Vibrational levels v = 0 to 7 of ²⁰⁸Pb³¹P

The ²Π state of ²⁰⁸Pb³¹P, not rotating and with electron spin ignored, is modelled in cm⁻¹ on the whole line by

H = −1.226 d²/dx² + V, V = 26060y² + 800y³ − 2000y⁴ − 2400y⁵ + 3100y⁶, y = 1 − e⁻ˣ < 1.

Here x = 1.4(r − 2.442) for a bond length r in Å, and the reduced mass 26.959 u gives the kinetic coefficient K = 1.226. V was fitted to CCSD(T)/def2-TZVPP energies from 2.21 to 2.75 Å (rms error 0.6 cm⁻¹ about its unrounded minimum) and made to keep a single well outside that range; the rounded numbers define H.

Enclose the eigenvalues E₀ < … < E₇. Could a single Morse curve have these 8 levels? All claims are about this model, not about experiment.

Bounds, including derived ones and any figure marked "at least", are rounded outwards (lower ones down, upper ones up). Unless stated otherwise, widths and differences come from the printed numbers.

A lower bound on E₇ from a trial function needs one on E₈ first. The Morse curve M = 25430y² lies under V, since V − M ≈ 630y² + 800y³ − 2000y⁴ − 2400y⁵ + 3100y⁶ is never negative for y ≤ 1 (Sturm's theorem). Its levels, 353.1412(v + ½) − 1.226(v + ½)², are lower bounds by the min–max principle: E₀ ≥ 176.2, E₁ ≥ 526.9, E₂ ≥ 875.1, E₃ ≥ 1220.9, E₄ ≥ 1564.3, E₅ ≥ 1905.1, E₆ ≥ 2243.6, E₇ ≥ 2579.5 and E₈ ≥ 2913.1.

As trial functions take φ_v = exp(−(145 − v)x − 145.4e⁻ˣ) L_v^(290 − 2v)(290.8e⁻ˣ), with L a Laguerre polynomial. They are the eigenfunctions of a Morse curve close to 25919(y + 0.000688)², and their mean energies ε and variances σ² are rational. Kato's inequalities, ε − σ²/(β − ε) ≤ E_v ≤ ε + σ²/(ε − α) for E_(v−1) ≤ α < ε < β ≤ E_(v+1), pass each level's best bound so far to its neighbour. Going down, the first step is 2607.69552 − 14.889/(2913.1 − 2607.69552) for E₇. Going up from E₀ ≤ 178.3862, the first step is 533.25084 + 6.1382/354.86464 for E₁.

v | ε | σ² | lower | upper
0 | 178.38618 | 3.006 | 178.3777 | 178.3862
1 | 533.25084 | 6.1382 | 533.2334 | 533.2682
2 | 885.50148 | 6.1923 | 885.4837 | 885.5191
3 | 1235.14248 | 5.2834 | 1235.1272 | 1235.1576
4 | 1582.17816 | 4.9010 | 1582.1639 | 1582.1923
5 | 1926.61278 | 6.0304 | 1926.5951 | 1926.6303
6 | 2268.45052 | 9.2621 | 2268.4232 | 2268.4777
7 | 2607.69552 | 14.889 | 2607.6467 | 2607.7395

Lehmann's method uses all functions at once: if (H − λ)(H − 2913.1) is negative on a j-dimensional space, at least j levels lie between λ and 2913.1, and as at most 8 lie below that, E_(8−j) > λ. Take exp(−(138 + k)x − 145.4e⁻ˣ) for k = 0, …, N − 1, which span φ₀ to φ₇ at N = 8. With Ritz values from above, the widths for some of the levels, in parts per million of the fundamental (354.9 cm⁻¹), are as follows. The first row is the table above, and the others are taken before rounding. Only the first row's time includes optimizing the exponents.

functions | E₀ | E₁ | E₃ | E₅ | E₆ | E₇ | time
one each | 24 | 98 | 86 | 99 | 150 | 260 | 800 ms
N = 8 | <0.001 | <0.001 | 0.28 | 13 | 28 | 110 | 8 ms
N = 12 | <0.001 | <0.001 | <0.001 | <0.001 | 0.056 | 4.3 | 20 ms
N = 16 | <0.001 | <0.001 | <0.001 | <0.001 | <0.001 | <0.001 | 20 ms

For v = 2, 3 and 4, ε is provably below E_v (by up to 0.0016), so the mean alone would have been a false upper bound. The best of these enclosures for ²⁰⁸Pb³¹P, rounded outwards, are:

v | E_v | E_v − 2E_(v−1) + E_(v−2)
0 | [178.37848, 178.37849] | –
1 | [533.24938, 533.24939] | –
2 | [885.50282, 885.50283] | [−2.61748, −2.61744]
3 | [1235.14407, 1235.14408] | [−2.61221, −2.61217]
4 | [1582.17817, 1582.17818] | [−2.60717, −2.60713]
5 | [1926.61000, 1926.61001] | [−2.60229, −2.60225]
6 | [2268.44422, 2268.44423] | [−2.59763, −2.59759]
7 | [2607.68533, 2607.68534] | [−2.59313, −2.59309]

A Morse spectrum has equal second differences, so these levels are not one. Extrapolating it from the lowest three gives 21E₂ − 35E₁ + 15E₀ for v = 7. That lies in [2607.50777, 2607.50848], and is too low by at least 0.17 cm⁻¹.

Gaps and ratios use the printed bounds unless stated. Intermediate decimals and uncertified values are each rounded from full precision.